Testing eight moments of four fermion modes

The c are fermion operators, and n = c†c. Does any state have these means?
  (a) ⟨n₁⟩ = 1, ⟨n₃⟩ = 0.88, ⟨n₄⟩ = 0.82, ⟨n₁n₂⟩ = 0.2, ⟨n₁n₃⟩ = 0.04, ⟨n₂n₃⟩ = 0.64, ⟨n₄c†₁c₃⟩ = −0.5, ⟨n₄c†₂c₃⟩ = 0.5
  (b) ⟨n₁⟩ = 0.6, ⟨n₃⟩ = 0.65, ⟨n₄⟩ = 0.4, ⟨n₁n₂⟩ = 0.6, ⟨n₁n₃⟩ = 0.45, ⟨n₂n₃⟩ = 0.15, ⟨n₄c†₁c₃⟩ = −0.45, ⟨n₄c†₂c₃⟩ = −0.3
  (c) ⟨n₁⟩ = 0.42, ⟨n₃⟩ = 0.74, ⟨n₄⟩ = 0.8, ⟨n₁n₂⟩ = 0, ⟨n₁n₃⟩ = 0.26, ⟨n₂n₃⟩ = 0.24, ⟨n₄c†₁c₃⟩ = 0.32, ⟨n₄c†₂c₃⟩ = 0.4
  (d) ⟨n₁⟩ = 0.3, ⟨n₃⟩ = 0.55, ⟨n₄⟩ = 0.7, ⟨n₁n₂⟩ = 0.2, ⟨n₁n₃⟩ = 0.05, ⟨n₂n₃⟩ = 0.05, ⟨n₄c†₁c₃⟩ = 0.15, ⟨n₄c†₂c₃⟩ = 0.3

(a) For A = x₁·n₁c₃ + x₂·c†₃c₂c₁ + x₃·n₄c₁ with real x, every state has ⟨A†A + AA†⟩ = xᵀMx ≥ 0 (the T2 condition). Here Mᵢⱼ is the real part of ⟨Oᵢ†Oⱼ + OⱼOᵢ†⟩, for the operators O in A. The given means are real, so the adjoint of each operator has the same mean:
  M₁₁ = ⟨n₁⟩; M₁₂ = 0; M₁₃ = −⟨n₄c†₁c₃⟩
  M₂₂ = ⟨n₃⟩ + ⟨n₁n₂⟩ − ⟨n₁n₃⟩ − ⟨n₂n₃⟩; M₂₃ = ⟨n₄c†₂c₃⟩
  M₃₃ = ⟨n₄⟩
With the given numbers, M = [[1, 0, 0.5], [0, 0.4, 0.5], [0.5, 0.5, 0.82]]. No principal 2 × 2 minor is negative. Completing squares,
  50xᵀMx = (25/2)(2x₁ + x₃)² + (5/4)(4x₂ + 5x₃)² − (11/4)x₃².

The squared forms are independent, so a negative coefficient makes xᵀMx negative for some x, and no state has these means. For example, A = n₁c₃ − 2n₄c₁ + 2c†₃c₂c₁ demands ⟨n₁⟩ + 4⟨n₃⟩ + 4⟨n₄⟩ + 4⟨n₁n₂⟩ − 4⟨n₁n₃⟩ − 4⟨n₂n₃⟩ + 4⟨n₄c†₁c₃⟩ − 8⟨n₄c†₂c₃⟩ ≥ 0, but 1 + 4·0.88 + 4·0.82 + 4·0.2 − 4·0.04 − 4·0.64 + 4·(−0.5) − 8·0.5 = −0.12.

(b) With the given numbers, M = [[0.6, 0, 0.45], [0, 0.65, −0.3], [0.45, −0.3, 0.4]]. Completing squares,
  20xᵀMx = (3/4)(4x₁ + 3x₃)² + (1/20)(−24x₂ + 5x₃)² − (79/5)x₂².

No state has these means: A = n₁c₃ − 2n₄c₁ − c†₃c₂c₁ demands ⟨n₁⟩ + ⟨n₃⟩ + 4⟨n₄⟩ + ⟨n₁n₂⟩ − ⟨n₁n₃⟩ − ⟨n₂n₃⟩ + 4⟨n₄c†₁c₃⟩ + 4⟨n₄c†₂c₃⟩ ≥ 0, but 0.6 + 0.65 + 4·0.4 + 0.6 − 0.45 − 0.15 + 4·(−0.45) + 4·(−0.3) = −0.15.

(c) With the given numbers, M = [[0.42, 0, −0.32], [0, 0.24, 0.4], [−0.32, 0.4, 0.8]]. Completing squares,
  50xᵀMx = (4/3)(3x₂ + 5x₃)² + (4/15)(−12x₁ + 5x₃)² − (87/5)x₁².

No state has these means: A = n₁c₃ + n₄c₁ − 2c†₃c₂c₁ demands ⟨n₁⟩ + 4⟨n₃⟩ + ⟨n₄⟩ + 4⟨n₁n₂⟩ − 4⟨n₁n₃⟩ − 4⟨n₂n₃⟩ − 2⟨n₄c†₁c₃⟩ − 4⟨n₄c†₂c₃⟩ ≥ 0, but 0.42 + 4·0.74 + 0.8 − 4·0.26 − 4·0.24 − 2·0.32 − 4·0.4 = −0.06.

(d) With the given numbers, M = [[0.3, 0, −0.15], [0, 0.65, 0.3], [−0.15, 0.3, 0.7]]. Completing squares,
  20xᵀMx = (3/2)(2x₁ − x₃)² + (1/13)(13x₂ + 6x₃)² + (253/26)x₃².

No square has a negative coefficient, which proves nothing by itself. But the means are those of 2|1100⟩ + |1010⟩ + |1001⟩ − |0110⟩ + 2|0101⟩ + 3|0011⟩ (created in the order of the modes), of squared norm 20.